Lower bounds from smaller clusters, for a negative biexciton with hole masses 1.5 and 1 and electron masses 3, 2 and 2

Five point charges move in continuous three-dimensional space, with H = Σ pᵢ²/2mᵢ + Σᵢ<ⱼ qᵢqⱼ/rᵢⱼ and ħ = 1. Particles 1 to 5 have charges −1, −1, −1, +1, +1 and masses 3, 2, 2, 1.5, 1. E is the bottom of the spectrum, at zero total momentum, with identical particles symmetric in space. Labels such as 14 name groups of particles. Bound E by splitting H.

Bounds are rounded outwards (lower ones down, upper ones up), with each ν in the sums over pairs rounded down. Gaps, and percentages of them, come from the printed numbers.

If H is split into pieces, E is at least the sum of their ground energies. An attraction −g/r with kinetic energy νk²/2, where the momentum k is conjugate to the separation, has the ground energy −g²/(2ν). An isolated pair has ν = 1/mᵢ + 1/mⱼ:
attracting pairs | g | ν | energy alone
14 | 1 | 1 | −0.5
15 | 1 | 4/3 | −0.375
24, 34 | 1 | 7/6 | −3/7
25, 35 | 1 | 1.5 | −1/3

Drop the repulsions (12, 13, 23, 45) and divide each particle's kinetic energy equally among its attractions. Rounded down, the pairs get ν₁₄ = 7/18; ν₁₅ = 0.5; ν₂₄ = ν₃₄ = 0.4722; ν₂₅ = ν₃₅ = 7/12, so E ≥ −½[1/(7/18) + 1/0.5 + 2 × 1/0.4722 + 2 × 1/(7/12)] ≥ −6.1178. Better, particle 1 gives 0.62 to 14 and 0.38 to 15; 2 gives 0.63 to 24 and 0.37 to 25; 3 gives 0.63 to 34 and 0.37 to 35; 4 gives 0.44 to 14, 0.28 to 24 and 0.28 to 34; 5 gives 0.37 to 15, 0.32 to 25 and 0.31 to 35. Then ν₁₄ = 0.5; ν₁₅ = 0.4966; ν₂₄ = ν₃₄ = 0.5016; ν₂₅ = 0.505; ν₃₅ = 0.495, and E ≥ −½[1/0.5 + 1/0.4966 + 2 × 1/0.5016 + 1/0.505 + 1/0.495] ≥ −6.0007.

At zero total momentum p₁ can be eliminated, and any combination Σcₙpₙ with cⱼ − cᵢ = 1 (and c₁ = 0) is conjugate to the separation of i and j. A semidefinite program picks
k₁₄ = 0.537p₂ + 0.537p₃ + p₄ + 0.385p₅, ν₁₄ = 0.688
k₁₅ = 0.426p₂ + 0.426p₃ + 0.299p₄ + p₅, ν₁₅ = 0.78
k₂₄ = −0.616p₂ + 0.001p₃ + 0.384p₄ − 0.136p₅, ν₂₄ = 0.754
k₂₅ = −0.497p₂ + 0.008p₃ − 0.104p₄ + 0.503p₅, ν₂₅ = 0.833
k₃₄ = 0.001p₂ − 0.616p₃ + 0.384p₄ − 0.136p₅, ν₃₄ = 0.754
k₃₅ = 0.008p₂ − 0.497p₃ − 0.104p₄ + 0.503p₅, ν₃₅ = 0.833
To three decimals, Σνk² is 0.832p₂² + 0.832p₃² + 0.998p₄² + 1.331p₅² + 0.665p₂·p₃ + 0.666p₂·p₄ + 0.665p₂·p₅ + 0.666p₃·p₄ + 0.665p₃·p₅ + 0.664p₄·p₅, and twice the kinetic energy is 0.833p₂² + 0.833p₃² + p₄² + 1.333p₅² + 0.667p₂·p₃ + 0.667p₂·p₄ + 0.667p₂·p₅ + 0.667p₃·p₄ + 0.667p₃·p₅ + 0.667p₄·p₅. Unrounded, the latter minus the former is positive semidefinite. So E ≥ −½[1/0.688 + 1/0.78 + 2 × 1/0.754 + 2 × 1/0.833] ≥ −3.8946.

A triple can also keep part of a repulsion. Each takes a positive part of the kinetic form, which fixes its three ν (rounded here, with their shares of the isolated values; the rest of each is spent in triples that lack that pair). Its energy is at least inf (hφ)/φ for its Hamiltonian h and any φ > 0 (Barta). Here log φ is a polynomial of 255 terms in compactified distances, and Bernstein expansions verify the infimum. With optimized shares:
145: potential −0.2/r₁₄ − 0.22/r₁₅ + 0.26/r₄₅, with ν₁₄ = 0.1943 (19%), ν₁₅ = 0.2352 (18%), ν₄₅ = 0.0019 (0.11%). Its pair 14 alone would have −0.1029, and the triple is above −0.10350.
245 (and likewise 345): potential −0.29/r₂₄ − 0.32/r₂₅ + 0.37/r₄₅, with ν₂₄ = 0.3226 (28%), ν₂₅ = 0.3928 (26%), ν₄₅ = 0.0071 (0.43%). Its pair 25 alone would have −0.1303, and the triple is above −0.13125.
124 (and likewise 134): potential −0.4/r₁₄ − 0.43/r₂₄ + 0.51/r₁₂, with ν₁₄ = 0.3690 (37%), ν₂₄ = 0.4264 (37%), ν₁₂ = 0.0021 (0.25%). Its pair 14 alone would have −0.2168, and the triple is above −0.22061.
234: potential −0.28/r₂₄ − 0.28/r₃₄ + 0.5/r₂₃, with ν₂₄ = 0.2863 (25%), ν₃₄ = 0.2863 (25%), ν₂₃ < 0.0001. Its pair 24 alone would have −0.1369, and the triple is above −0.13710.
125 (and likewise 135): potential −0.39/r₁₅ − 0.4/r₂₅ + 0.49/r₁₂, with ν₁₅ = 0.4556 (34%), ν₂₅ = 0.4793 (32%), ν₁₂ = 0.0003 (0.036%). Its pair 15 alone would have −0.1669, and the triple is above −0.16714.
235: potential −0.28/r₂₅ − 0.28/r₃₅ + 0.5/r₂₃, with ν₂₅ = 0.3407 (23%), ν₃₅ = 0.3407 (23%), ν₂₃ < 0.0001. Its pair 25 alone would have −0.1151, and the triple is above −0.11522.
So E ≥ −0.10350 − 2 × 0.13125 − 2 × 0.22061 − 0.13710 − 2 × 0.16714 − 0.11522 ≥ −1.3939.

From above, 300 correlated Gaussians give E ≤ −0.8987, in ball arithmetic. Relative to that energy:
pieces | E ≥ | gap | seconds
pairs, equal shares | −6.1178 | 581% | –
pairs, tuned shares | −6.0007 | 568% | –
pairs, mixed momenta | −3.8946 | 333% | 0.02
triples | −1.3939 | 55% | 100
Thus −1.3939 ≤ E ≤ −0.8987, from the row for triples. Triples close 83% of the gap that pairs leave.

The rest is uncertified. The triples' own trial energies add up to −1.3830, so up to about 2.2% of their gap comes from bounding them, and the rest from the splitting. With the repulsions dropped, the best triples would give about −3.77. In the Gaussian state the repulsion is 0.654 (12, 13), 0.283 (23) and 0.368 (45), or 44% of the pairs' gap of 2.9959. Each triple's mean in that state exceeds its bound. The last column is the loss, relative to |E|, of the best splitting without that triple and its copies.
triple | mean | excess, over all copies | loss without it
145 | −0.07980 | 0.02370 | 8.5%
245 (×2) | −0.07772 | 0.10706 | 17%
124 (×2) | −0.17451 | 0.09220 | 35%
234 | −0.05130 | 0.08580 | 12%
125 (×2) | −0.11198 | 0.11032 | 29%
235 | −0.03921 | 0.07601 | 11%

The relaxations' optimal ⟨1/r⟩, beside the Gaussian state's:
pairs | coupling | pairs' optimum | triples' optimum | Gaussians
12, 13 | +1 | dropped | 0.0073 | 0.327
14 | −1 | 1.45 | 0.56 | 0.717
15 | −1 | 1.28 | 0.44 | 0.501
23 | +1 | dropped | under 0.004 | 0.283
24, 34 | −1 | 1.33 | 0.49 | 0.482
25, 35 | −1 | 1.20 | 0.41 | 0.460
45 | +1 | dropped | 0.030 | 0.368